The 6gδ level of LiH³⁺ at R = 3 bohr

An electron in ℝ³ has H = −½Δ − 3/r_A − 1/r_B in atomic units, with A and B fixed 3 apart. In ξ = (r_A+r_B)/3 and η = (r_B−r_A)/3, 6gδ has axial angular momentum m = 2, one node in ξ and 2 nodes in η. We enclose the 6gδ eigenvalue E.

Bounds are rounded outwards (lower ones down, upper ones up). Gaps and percentages come from the printed numbers, unless stated otherwise.

At R = 0 the level is the 6g state of charge 4, at −2/9. 4dδ, 5fδ and 6gδ never cross, so at large R they end at −9/32 (n = 4 on A), −9/50 (n = 5 on A) and −1/8 (n = 6 on A), 6gδ with parabolic numbers n₁ = 1, n₂ = 2. The united-atom series −2/9 − (8/31185)R² estimates −0.22453, without proof.

With E = −(2/9)p², 2r_Ar_B(H−E) splits into
X = −∂(ξ²−1)∂ + 4/(ξ²−1) + p²(ξ²−1) − 12ξ on ξ > 1 and Y = −∂(1−η²)∂ + 4/(1−η²) + p²(1−η²) − 6η on |η| < 1.
Let α be X's second eigenvalue, and β Y's third. Both grow with p, and they cancel at the p of 6gδ. So any p and λ with α ≥ λ ≥ −β prove E ≥ −(2/9)p², and the reverse inequalities prove the reverse.

For a lower bound take p = 1.005 and λ = −20.68, and put ν = 12/2p = 400/67 and x = 2.01(ξ−1). Expand in Laguerre functions, f = x e^(−x/2) Σ cₖLₖ⁽²⁾(x), whose squared norms go as the binomials C(k+2,2). X is the diagonal 4.02(k+3/2) − ν(ν−1) − 12, plus D†D with D = x d/dx + x/2 − 333/67, minus 4.02/(x+4.02). D†D is a sum of squares that link neighbouring k. The last term is −1 plus more squares, since f²x/(x+4.02) is the minimum of (f−d)² + xd²/4.02 over a second series d with coefficients dₖ. Dropping the squares that reach k ≥ 4 can only lower X + 20.68. It leaves a diagonal tail ≥ 0.117 and this form, exact in the proof and rounded here:
−15.96c₀² − 35.83c₁² − 47.54c₂² − 39.03c₃² + (3.970c₀ + 3c₁)² + 3(2.970c₁ + 4c₂)² + 6(1.970c₂ + 5c₃)² + (c₀ − d₀)² + 3(c₁ − d₁)² + 6(c₂ − d₂)² + 10(c₃ − d₃)² + 0.7463(d₀ − d₁)² + 2.985(d₁ − d₂)² + 7.463(d₂ − d₃)².
Gaussian elimination, here and below on the exact form, gives the pivots 1.75 (d₀), 0.227 (c₀), 5.61 (d₁), −690 (c₁), 15.0 (d₂), 29.6 (c₂), 13.5 (d₃), 1.43 (c₃). Each negative one counts an eigenvalue under λ, and with one negative pivot, α ≥ −20.68.

On series Σ (2l+1)uₗPₗ⁽²⁾(η) of associated Legendre functions, Y − 20.68 has the form Σ C(l+2,4)[(2l+1)(l²+l−26.68)uₗ² + 6(l+3)(uₗ−uₗ₊₁)² + 1.010025(l+3)(l+4)(uₗ−uₗ₊₂)²/(2l+3)]. Dropping the squares that reach l ≥ 8 leaves a tail ≥ 45.32 and this symmetric 6×6 band matrix:
l | diagonal | to l+1 | to l+2 | pivot
2 | −69.07 | −30 | −4.329 | −69.1
3 | −280.2 | −180 | −23.57 | −267
4 | −10.34 | −630 | −77.13 | 109
5 | 3808 | −1680 | −195.8 | 337
6 | 19478 | −3780 | – | 6139
7 | 59391 | – | – | 55189
With 2 negative pivots, β ≥ 20.68 and E ≥ −(2/9)(1.005)² ≥ −0.2245.

For an upper bound keep every square, but set the coefficients with k ≥ 4 or l ≥ 8 to zero, which can only raise α and β. At p = 1, λ = −20.75 and ν = 6, X + 20.75 gives
−16.25c₀² − 36.75c₁² − 49.5c₂² − 42.5c₃² + (4c₀ + 3c₁)² + 3(3c₁ + 4c₂)² + 6(2c₂ + 5c₃)² + 10c₃² + (c₀ − d₀)² + 3(c₁ − d₁)² + 6(c₂ − d₂)² + 10(c₃ − d₃)² + 0.75(d₀ − d₁)² + 3(d₁ − d₂)² + 7.5(d₂ − d₃)² + 15d₃²,
with pivots 1.75 (d₀), 0.179 (c₀), 5.40 (d₁), −927 (c₁), 15.1 (d₂), 27.9 (c₂), 28.5 (d₃), −2.01 (c₃), so α < −20.75. Y − 20.75 gives Σ C(l+2,4)[(2l+1)(l²+l−26.75)uₗ² + 6(l+3)(uₗ−uₗ₊₁)² + (l+3)(l+4)(uₗ−uₗ₊₂)²/(2l+3)]:
l | diagonal | to l+1 | to l+2 | pivot
2 | −69.46 | −30 | −4.286 | −69.5
3 | −282.9 | −180 | −23.33 | −270
4 | −20.60 | −630 | −76.36 | 97.2
5 | 3778 | −1680 | −193.8 | −105
6 | 19834 | −3780 | – | 64452
7 | 67632 | – | – | 67990
With 3 negative pivots, β < 20.75 and E < −0.2222.

Keeping N Laguerre and L Legendre terms, and tuning p, gives these bounds on E. The spreads are the distances between the two bounds on α, and on β, at the true p.
N | L | α spread | β spread | lower | upper | gap/(−E) | time
0 | 0 | – | – | −0.419 | none | – | 6 ms
3 | 4 | 6 | 0.9 | −0.253 | −0.202 | 23% | 10 ms
4 | 6 | 0.1 | 0.001 | −0.2242 | −0.2229 | 0.58% | 10 ms
5 | 6 | 3×10⁻⁶ | 0.001 | −0.2239897 | −0.2239809 | 0.0039% | 10 ms
5 | 8 | 3×10⁻⁶ | 1×10⁻⁷ | −0.223981069 | −0.223981042 | 1.2×10⁻⁵% | 9 ms
6 | 8 | 7×10⁻⁸ | 1×10⁻⁷ | −0.2239810636 | −0.2239810620 | 7.1×10⁻⁷% | 10 ms
The first row, with no squares, solves 10p + 6/p − 36/p² = −1. With long cuts but one whole group of squares omitted, the bound is −0.316 without D†D (41% too low), −0.288 without 6(1−η) (29% too low), −0.2293 without p²(1−η²) (2.4% too low) and −0.2288 without the differences of the dₖ (2.2% too low). The estimate −0.22453 was 0.25% too low.

Uncertified, the eigenfunctions of X and Y for 6gδ have ⟨ξ⟩ = 4.576, ⟨ξ²⟩ = 27.41, ⟨η⟩ = −0.030 and ⟨η²⟩ = 0.395. So ⟨1/r_A⟩ = (2/3)(4.576 − 0.030)/(27.41 − 0.395) = 0.112, ⟨1/r_B⟩ = (2/3)(4.576 + 0.030)/(27.41 − 0.395) = 0.114. Their unrounded values give ⟨−½Δ⟩ = 0.226 and, by the virial theorem, dE/dR = −0.00079.

Changing B's charge at R = 3, cuts that reach a gap of 0.01% before rounding give:
Z_B | p | N | L | E
0 | 0.75 | 5 | 6 | [−0.12502, −0.12499]
0.25 | 0.81 | 5 | 6 | [−0.14701, −0.14699]
0.5 | 0.88 | 5 | 6 | [−0.17083, −0.17081]
0.75 | 0.94 | 5 | 6 | [−0.19649, −0.19647]
1 | 1.0 | 5 | 6 | [−0.22399, −0.22398]
1.25 | 1.1 | 5 | 6 | [−0.25334, −0.25332]
1.5 | 1.1 | 5 | 6 | [−0.28452, −0.28450]